A strict-correlation bound on the ground state of three electrons hopping on 6 sites of a triangular lattice

A finite lattice model has three spin-polarized electrons, at most one per site. Along two unit vectors at 60°, the sites are A (0,0), B (1,0), C (2,0), D (0,1), E (1,1), F (1,2):

  A B C
   D E
      F

The softened Coulomb pair energy 240/(r + 1) is rounded to w = 120, 88, 80, 66 at squared distances r² = 1, 3, 4, 7. A trap 6r² around E gives the rounded site energies v = A 18, B 6, C 6, D 6, E 0, F 6. With n_i counting the particles on site i, the Hamiltonian is Ĥ = T + Σ v_i n_i + W, where W is the total repulsion and T hops with amplitude −t = −20 along the bonds AB, AD, BC, BD, BE, CE, DE, EF. E₀ is its lowest eigenvalue.

Bounds are rounded outwards (lower ones down, upper ones up). Gaps come from the printed numbers.

The pair energies are
    B   C   D   E   F
A 120  80 120  88  66
B     120 120 120  80
C          88 120  88
D             120  88
E                 120

Upper bounds. Without hopping, the best configuration (list of occupied sites) is ACF, with repulsion 80 + 66 + 88 = 234 and site energy 30, so E₀ ≤ 264. A trial vector from diagonalizing 20 states gives E₀ ≤ 214.54, with ⟨n⟩ = A 0.64, B 0.23, C 0.73, D 0.27, E 0.20, F 0.93. Gaps are relative to the 49.46 that hopping gains.

Lower bounds. For any potential u, Ĥ = (T + Σ (v_i + u_i) n_i) + (W − Σ u_i n_i). The first part describes free fermions, and is at least the sum of its lowest filled levels, which are rounded down here. The second is classical, and is at least its minimum over the 20 configurations.
1. Take u = 0. The filled levels sum to −54.88 − 8.88 + 2.41 = −61.35. The classical minimum is 234, at ACF. So E₀ ≥ 172.65 (gap 85%).
2. Take u = −v, which leaves bare hopping. The filled levels sum to −60.29 − 16.97 − 3.94 = −81.20. The classical minimum is 234 + 30 = 264, at ACF. So E₀ ≥ 182.80 (gap 64%).
3. Take the mean field of the trial occupations, Σ_{j≠i} w_ij ⟨n_j⟩, rounded and shifted: u = (24, 122, 35, 101, 143, 0). The filled levels sum to 2.42 + 23.92 + 37.79 = 64.13. The classical minimum is 360 − 366 = −6, at BDE. So E₀ ≥ 58.13 (gap 316%).
4. Maximize over u, which is Kohn–Sham theory with the strictly correlated functional, and round: u = (0, 46, 22, 30, 62, 8). The filled levels sum to −20.05 + 7.17 + 19.51 = 6.63. The classical minimum is 288 − 84 = 204, at ACE (tied with ACF, AEF, BDF, BEF and CDF). So E₀ ≥ 210.63 (gap 7.9%).

Before u is rounded, mixtures of the free ground states and of the classical minima share one density, A 0.64, B 0.26, C 0.68, D 0.28, E 0.23, F 0.92 (uncertified; rounding makes them total 3.01). The determinant of the filled levels is itself a trial state, with energy at most 215.4. The gap of 3.91 has two sources: the trial vector lies 0.64 above step 4's sum of levels and 3.27 above its classical minimum. Eight of the vector's likeliest configurations are
configuration | repulsion W | Σu | W − Σu above its minimum | probability
ACF | 80 + 66 + 88 = 234 | 30 | 0 | 0.387
CDF | 88 + 88 + 88 = 264 | 60 | 0 | 0.186
ABF | 120 + 66 + 80 = 266 | 54 | 8 | 0.099
AEF | 88 + 66 + 120 = 274 | 70 | 0 | 0.094
BCF | 120 + 80 + 88 = 288 | 76 | 8 | 0.083
ACE | 80 + 88 + 120 = 288 | 84 | 0 | 0.039
BDF | 120 + 80 + 88 = 288 | 84 | 0 | 0.028
DEF | 120 + 88 + 120 = 328 | 100 | 24 | 0.025

Changing the hopping, with u optimized anew and each gap relative to that hopping's gain:
t | E₀ ≥, with u = 0 | E₀ ≥, best u | E₀ ≤ | gap
2 | 241.6 | 263.243 | 263.325 | 12%
8 | 220.2 | 251.59 | 253.19 | 15%
20 | 172.6 | 210.63 | 214.54 | 7.9%
80 | −70.2 | −26.43 | −19.95 | 2.3%
200 | −557.2 | −511.78 | −504.31 | 0.97%